Free energy of a spin-1 Heisenberg cluster of seven sites

Quantum spins a, b, c, d, e, f, g of size 1 have H = ΣJ S·S′ = −2 (a·c + a·d + c·d + e·f) + a·e + a·f + b·c + b·d + c·g + d·e. With ħ and Boltzmann's constant 1, bound F = −T ln Z at T = 2.

Bounds are rounded outwards (lower ones down, upper ones up), and the gaps between them come from the printed numbers.

There are 3⁷ = 2187 states. With X = S(S + 1) = 2, the means mₙ of Hⁿ over them are m₁ = 0, m₂ = ΣJ²XX′/3 = (4×4×2² + 6×2²)/3 = 88/3 and, with four triangles, acd, ade, aef and bcd, m₃ = (2/3)ΣΠ(JX) − ΣJ³XX′/6 = (2/3)(−64 − 3×16) − (−104)/6 = −172/3. Exact integer traces give the next ones as 20512/9, −316820/27, 7257512/27, −180466636/81.

Adding angular momenta, −2 c·(a + d) ≥ −4, −2 a·d ≥ −2, a·(e + f) ≥ −3, c·(b + g) ≥ −3, d·(b + e) ≥ −3 and −2 e·f ≥ −2, so H ≥ −17. Likewise −2 (a·c + a·d + c·d) ≤ 6, a·(e + f) ≤ 2, c·(b + g) ≤ 2, d·(b + e) ≤ 2 and −2 e·f ≤ 4, so H ≤ 16.

Z/2187 is the mean over the spectrum of φ(x) = exp(−(1/2)x), whose derivatives alternate in sign. A Gauss, Radau or Lobatto rule replaces the spectrum by a few weighted nodes with the same first K moments. It fixes none, one or both of those two ends as nodes, and the others are the roots of an orthogonal polynomial. By Hermite's remainder it overestimates Z if it has a node at −17, and otherwise underestimates it.
K = 2: Radau gives (88/955) φ(−17) + (867/955) φ(88/51) ≈ 452.9 + 0.4, so F ≥ −27.614.
   Radau gives (96/107) φ(−11/6) + (11/107) φ(16) ≈ 2.2438 + 3×10⁻⁵, so F ≤ −16.996.
K = 3: Lobatto gives 0.055204 φ(−17) + 0.8926 φ(3/26) + (305/5841) φ(16) ≈ 271.31 + 0.84 + 2×10⁻⁵, so F ≥ −26.594.
   Gauss, from the roots of 66x² + 129x − 1936, gives 0.41121 φ(−6.4808) + 0.5888 φ(4.526) ≈ 10.504 + 0.061, so F ≤ −20.095.
K = 4: Radau, from the roots of 44835x² − 62301x − 1056452, gives 0.019962 φ(−17) + 0.52485 φ(−4.2089) + 0.4552 φ(5.598) ≈ 98.11 + 4.31 + 0.03, so F ≥ −24.640.
   Radau, from the roots of 12768x² + 60234x − 309851, gives 0.303534 φ(−7.82062) + 0.6800 φ(3.103) + 0.01649 φ(16) ≈ 15.151 + 0.144 + 6×10⁻⁶, so F ≤ −20.835.
K = 5: Lobatto, from the roots of x² + 1.183x − 23.86, gives 0.013631 φ(−17) + 0.42045 φ(−5.512) + 0.55742 φ(4.329) + 0.0084977 φ(16) ≈ 66.99 + 6.62 + 0.06 + 3×10⁻⁶, so F ≥ −23.980.
   Gauss, from the roots of x³ + 4.28413x² − 69.3234x − 68.3345, gives 0.1393048 φ(−10.34615) + 0.5772 φ(−0.9429) + 0.2835 φ(7.005) ≈ 24.581 + 0.925 + 0.009, so F ≤ −21.859.
K = 6: Radau, from the roots of x³ − 0.070783x² − 63.272x + 34.281, gives 0.006572 φ(−17) + 0.22143 φ(−8.1783) + 0.5622 φ(0.5440) + 0.2098 φ(7.705) ≈ 32.30 + 13.22 + 0.43 + 0.004, so F ≥ −23.036.
   Radau, from the roots of x³ + 7.45279x² − 54.3751x − 145.231, gives 0.10288 φ(−11.159) + 0.5160 φ(−2.203) + 0.3779 φ(5.909) + 0.003217 φ(16) ≈ 27.26 + 1.55 + 0.02 + 1×10⁻⁶, so F ≤ −22.103.

Twenty traces took 5 s. Gaps are relative to −T ln 2187 − F, which is 7.09 at the last row's midpoint, and some odd K are skipped.
K | F ≥ | F ≤ | gap
6 | −23.036 | −22.103 | 13%
7 | −22.791 | −22.362 | 6.1%
8 | −22.556 | −22.415 | 2.0%
9 | −22.513 | −22.459 | 0.76%
10 | −22.482 | −22.467 | 0.21%
12 | −22.4748 | −22.4736 | 0.017%
14 | −22.474187 | −22.474124 | 0.00089%
16 | −22.4741570 | −22.4741543 | 3.8×10⁻⁵%
For the lower bound at K = 6, the bond-by-bond floor −20 gives −23.658, and the floor −15.89 from a certified diagonalization gives −22.854.

The susceptibility has χT = tr M²e^(−H/T)/Z, with M = ΣSᶻ. The same rules bound that trace, on the spectrum weighted by M², and it is divided by the opposite bound on Z. The mean of M² over all states is ΣX/3 = 14/3, that of M²H is (2/9)ΣJXX′ = −16/9, and higher powers of H give 3016/27, −6520/27, 192200/27, −7948712/243. With K = 12:
T | F ≥ | F ≤ | χT ≥ | χT ≤
8 | −63.471 | −63.470 | 4.644 | 4.645
4 | −34.694 | −34.693 | 4.113 | 4.114
2 | −22.475 | −22.473 | 2.716 | 2.719
1 | −18.11 | −18.00 | 1.31 | 1.68
1/2 | −17.16 | −16.29 | 0.12 | 7.87